Finite-size gap criteria for a 5-state chain with a matrix-product ground state

On an infinite chain with the states |0⟩, |1⟩, |2⟩, |3⟩, |4⟩, Ω has amplitudes ⋯A(s₁)A(s₂)⋯, where
A(0) = [[0,0,0], [1,0,0], [0,1,0]]
A(1) = [[0,0,0], [0,1,0], [0,0,0]]
A(2) = [[0,1,0], [0,0,−1], [−1,0,0]]
A(3) = [[1,0,0], [0,0,0], [0,0,1]]
A(4) = [[0,0,1], [2,0,0], [0,0,0]]
In H = Σhᵢ, each h projects 2 adjacent sites on the kernel of their density matrix in Ω. Bound the bulk gap Δ.

All bounds are rounded outwards (lower ones down, upper ones up). The percentage width comes from the printed bounds.

The entries of A(s₁)A(s₂) give the 2-site states that occur in Ω:
(1,1): |20⟩ + 2|24⟩ + |33⟩ − |42⟩
(1,2): |21⟩ + |32⟩ + |40⟩
(1,3): −|22⟩ + |34⟩ + |43⟩
(2,1): |03⟩ + |10⟩ + 2|14⟩ + |22⟩ + 2|43⟩
(2,2): |02⟩ + |11⟩ − |20⟩ + 2|42⟩
(2,3): |04⟩ − |12⟩ − |23⟩ + 2|44⟩
(3,1): |00⟩ + 2|04⟩ − |23⟩ − |32⟩
(3,2): |01⟩ − |22⟩ + |30⟩
(3,3): −|02⟩ − |24⟩ + |33⟩
They span 9 of 25 dimensions. Products of length 2 span all 3×3 matrices and 3 sites have exactly 9 zero-energy states. So on any longer stretch those differ only by their end indices, and Ω is the infinite chain's only one. The range of h is the orthogonal complement, spanned by these orthogonal vectors (squared norms in brackets):
φ₁ = |13⟩ (1)
φ₂ = |31⟩ (1)
φ₃ = |41⟩ (1)
φ₄ = |21⟩ − |40⟩ (2); φ₅ = |00⟩ − |04⟩ − |23⟩ (3); φ₆ = |00⟩ − |12⟩ + |23⟩ (3); φ₇ = 2|00⟩ + 4|12⟩ + 2|23⟩ + 3|44⟩ (33); φ₈ = 14|00⟩ + 22|04⟩ + 6|12⟩ − 33|21⟩ − 8|23⟩ + 66|32⟩ − 33|40⟩ − 12|44⟩ (7458)
φ₉ = |01⟩ − |30⟩ (2); φ₁₀ = |03⟩ − |10⟩ (2); φ₁₁ = |03⟩ + |10⟩ − |14⟩ (3); φ₁₂ = |01⟩ − |03⟩ − |10⟩ − 2|14⟩ + 2|22⟩ + |30⟩ + 2|43⟩ (16); φ₁₃ = 3|01⟩ + |03⟩ + |10⟩ + 2|14⟩ + 6|22⟩ + 3|30⟩ + 12|34⟩ − 6|43⟩ (240)
φ₁₄ = |11⟩ − |20⟩ − |42⟩ (3); φ₁₅ = 3|02⟩ + |11⟩ + 2|20⟩ − 2|24⟩ + |33⟩ − |42⟩ (20); φ₁₆ = 3|02⟩ − 5|11⟩ − 4|20⟩ + 3|33⟩ − |42⟩ (60)

H² is H plus anticommutators, and only those of overlapping terms can be negative. Projectors obey {h₁,h₂} ≥ −c(h₁ + h₂), where c² is the largest eigenvalue x < 1 of h₁h₂. Its distinct blocks with such an x above 0:
On the 39 states connected to |000⟩ h₁ and h₂ have ranks 24 and 24; x = 0.795
On the 42 states connected to |001⟩ h₁ and h₂ have ranks 27 and 27; x = 0.764
On the 41 states connected to |002⟩ h₁ and h₂ have ranks 26 and 26; x = 0.780
So c ≤ 0.892: H² ≥ (1 − 2c)H has coefficient −0.784 and fails.

Finite-size criteria. Let εₘ be the least nonzero level of m consecutive terms. Here ε₃ ≥ 0.1096, so for weights wⱼ the translates of (Σwⱼhⱼ)² sum to at least ε₃(Σwⱼ)²H/3, by Cauchy–Schwarz. That sum counts the products of terms n apart with weight qₙ = Σwⱼwⱼ₊ₙ. Compared with q₁H², it lacks only products of commuting terms, which are ≥ 0, and h² = h bounds its excess.
Knabe's flat weights: w = (1, 1, 1), q = (3, 2, 1), so 2H² + H ≥ (3²/3)·0.1096H, which is empty unless ε₃ > 1/3.
Gosset and Mozgunov's j(m + 1 − j): w = (3, 4, 3), q = (34, 24, 9), so 24H² + 10H ≥ (10²/3)·0.1096H, which is empty unless ε₃ > 3/10.

The transfer map E(X) = ΣA(s)XA(s)ᵀ is [[1,1,1], [5,1,1], [1,1,1]] on X₁₁,X₂₂,X₃₃ and [[0,−1,2], [1,0,1], [−1,0,1]] on X₁₂,X₂₃,X₃₁ (likewise transposed). From (x + 1)x(x − 4)(x³ − x² + 3x − 2)² = 0 its top eigenvalue is λ = 4, with left eigenvector L = diag(2, 1, 1) and right R = diag(1, 2, 1). The next in modulus is 1.672e^(±0.47πi), so the correlation length is 1.15.

Upper bound. Superpose, with phases zˣ = e^(ikx), the states in which site x has B in place of A, where B(0) = 2e₂₂, B(1) = 0, B(2) = −4e₃₂, B(3) = e₁₂ + e₂₃ − 3e₃₁, B(4) = 2e₂₂ − 4e₃₃ in matrix units eᵢⱼ. A term of H feels only the copies with B under it, and each φ contributes:
φ | N = ⟨φ|BA + zAB⟩ | tr(N†LNR)/‖φ‖²
φ₁ | ze₂₃ | 1
φ₂ | e₁₂ | 4
φ₃ | 2e₂₂ | 8
φ₄ | −2e₂₁ | 2
φ₅ | −ze₁₃ + (−2−3z)e₂₁ + ze₃₂ | 17/3 + 4 cos k
φ₆ | ze₁₃ + (2+3z)e₂₁ + ze₃₂ | 17/3 + 4 cos k
φ₇ | −10ze₁₃ + (16+6z)e₂₁ + 2ze₃₂ | 500/33 + (64/11) cos k
φ₈ | (−66+40z)e₁₃ + (−64−24z)e₂₁ + (66−184z)e₃₂ | 12.471 − (9344/1243) cos k
φ₉ | −e₁₁ + e₂₂ | 2
φ₁₀ | −ze₂₂ + ze₃₃ | 3/2
φ₁₁ | ze₂₂ + ze₃₃ | 1
φ₁₂ | (1−6z)e₁₁ + (3+5z)e₂₂ − ze₃₃ | 143/16 + (9/4) cos k
φ₁₃ | (27+18z)e₁₁ + (9+19z)e₂₂ + (12−47z)e₃₃ | 1781/80 + (25/4) cos k
φ₁₄ | 2ze₁₂ + 2e₂₃ | 20/3
φ₁₅ | 5ze₁₂ + (−3−8z)e₂₃ + (1−3z)e₃₁ | 183/20 + (21/10) cos k
φ₁₆ | −ze₁₂ − e₂₃ + (3−9z)e₃₁ | 19/12 − (9/10) cos k
The sum 107.06 + 16.001 cos k, over λ²tr(LR) = 80, is the energy per site: 1.338 at k = π/2. Copies 0,1,2,3 sites apart overlap by 39/10, 9/16, −75/64, −3/16, and the Fourier sum of all overlaps is the squared norm per site, 4854/725. So Δ ≤ 0.200. The single mode Σₓe^(ikx)(Oₓ − ⟨O⟩)Ω with O = |4⟩⟨3| and k = π/3 gives 0.596. Optimizing B on 1, 2, 3 sites (36, 180, 900 parameters, 9.8 s) gives Δ ≤ 0.165, 0.144, 0.141 at k = 7π/16.

The lower bounds from each length follow, but no length makes a finite-size criterion positive. A semidefinite program also finds a γ for which H² − γH splits into positive m-term pieces and positive distant products, so Δ ≥ γ.
m | largest matrix | εₘ ≥ | unknowns in the program | γ | seconds
2 | 42 | 0.1086 | 39 | fails (≈ −0.48) | 0.1
3 | 209 | 0.1096 | 2190 | 0.0572 | 7

So 0.0572 ≤ Δ ≤ 0.141, a width of 59% of the upper bound.